Two unequal rooms joined by two doors

The hard box 0 < x < 15, 0 < y < 12 has a thin hard wall at x = 9, open for 0 < y < 2 and 4 < y < 5. Bound the lowest levels of the continuum −∇².

Bounds, including those on the lowest level's shift, are rounded outwards (lower ones down, upper ones up). Gaps, percentages and the shift come from the printed numbers.

Without the wall, the first levels are 41π²/3600 = 0.1124 and 89π²/3600 = 0.2440. With the doors shut, the first is 25π²/1296 = 0.1903859. At energy E, the mode sin qy with q = mπ/12 has κ = √(q² − E), and with unit value at the wall and zero at both ends, its slope drops there by D = κ(coth 9κ + coth 6κ).

Weinstein's method lowers the levels by relaxing ψ = 0 on the wall to the single condition ∫gψ dy = 0. Take g = 4 on (2, 2.25), 3 on (2.25, 3.75), 8 on (3.75, 4), 12 on (5, 5.25) and 3 on (5.25, 12), so that G = ∫g sin qy dy = [4 cos(2q) − cos(9q/4) + 5 cos(15q/4) − 8 cos(4q) + 12 cos(5q) − 9 cos(21q/4) − 3 cos(12q)]/q. At E = 0.187:

m | κ | D | G | G²/D ≤
1 | 0.34418176i | −8.010 | 22.003 | −60.44
2 | 0.29522 | 0.6110 | −2.623 | 11.27
3 | 0.6556 | 1.312 | 3.573 | 9.74
4 | 0.95374 | 1.908 | −4.0034 | 8.41
5 | 1.2355 | 2.471 | 1.222 | 0.61
6 | 1.510 | 3.020 | −3.828 | 4.86
7 | 1.781 | 3.562 | −1.372 | 0.53
8 | 2.0493 | 4.099 | −3.342 | 2.73
9 | 2.316 | 4.632 | 2.523 | 1.38
10 | 2.582 | 5.164 | 1.683 | 0.55

The later terms add at most 16.46, for a total of at most −3.9. A negative total means that the constraint removes the one level below E, so λ₁ ≥ 0.187. From above, let ψ solve −∇²ψ = Eψ in each room. Across the doors it is piecewise linear, with 0 at the ends and 1 at 1, 1 at 1.5 and 2 at 4.5. Its transform is F = [sin(q) + 2 sin(3q/2) − 2 sin(2q) − 4 sin(4q) + 8 sin(9q/2) − 4 sin(5q)]/q². At E = 0.19:

m | κ | D | F | F²D ≤
1 | 0.3485127i | −70.20 | 1.275 | −114.1
2 | 0.2901 | 0.6018 | 1.368 | 1.2
3 | 0.6533 | 1.307 | 0.522 | 0.4
4 | 0.9522 | 1.904 | 0.057 | 0.1
5 | 1.2343 | 2.469 | 0.689 | 1.2
6 | 1.509 | 3.018 | 1.650 | 8.3
7 | 1.780 | 3.560 | 1.674 | 10.0
8 | 2.0485 | 4.097 | 0.592 | 1.5
9 | 2.3155 | 4.631 | −0.472 | 1.1
10 | 2.5815 | 5.163 | −0.492 | 1.3

The later terms add at most 32.0, for a total of at most −57. This has the sign of ∫|∇ψ|² − Eψ², so λ₁ ≤ 0.19. With several functions of each kind the sums become matrices, whose negative eigenvalues count the levels. The first row below starts afresh, with a constant g on each piece of wall and a single hat function in each door, and later rows subdivide these, most finely near the wall's tips.

functions g, ψ | λ₁ | λ₂ | λ₃ | λ₄ | λ₁'s gap/shift | time
2, 2 | 0.1856 to 0.1897 | 0.323 to 0.341 | 0.3884 to 0.3951 | 0.504 to 0.545 | 391% | 0.1 s
10, 6 | 0.18900 to 0.18946 | 0.3379 to 0.3395 | 0.3932 to 0.3948 | 0.5377 to 0.5425 | 44% | 0.2 s
18, 13 | 0.189279 to 0.189364 | 0.3388 to 0.3392 | 0.3944 to 0.3947 | 0.5412 to 0.5419 | 8.1% | 0.2 s
36, 30 | 0.1893279 to 0.1893363 | 0.3389 to 0.3391 | 0.3946 to 0.3947 | 0.5416 to 0.5418 | 0.80% | 0.4 s

The shift of λ₁ from the shut room is 0.001049 to 0.001058, and the table divides by the first. That is 1.3% of what removing the wall would give, with 25% of it open.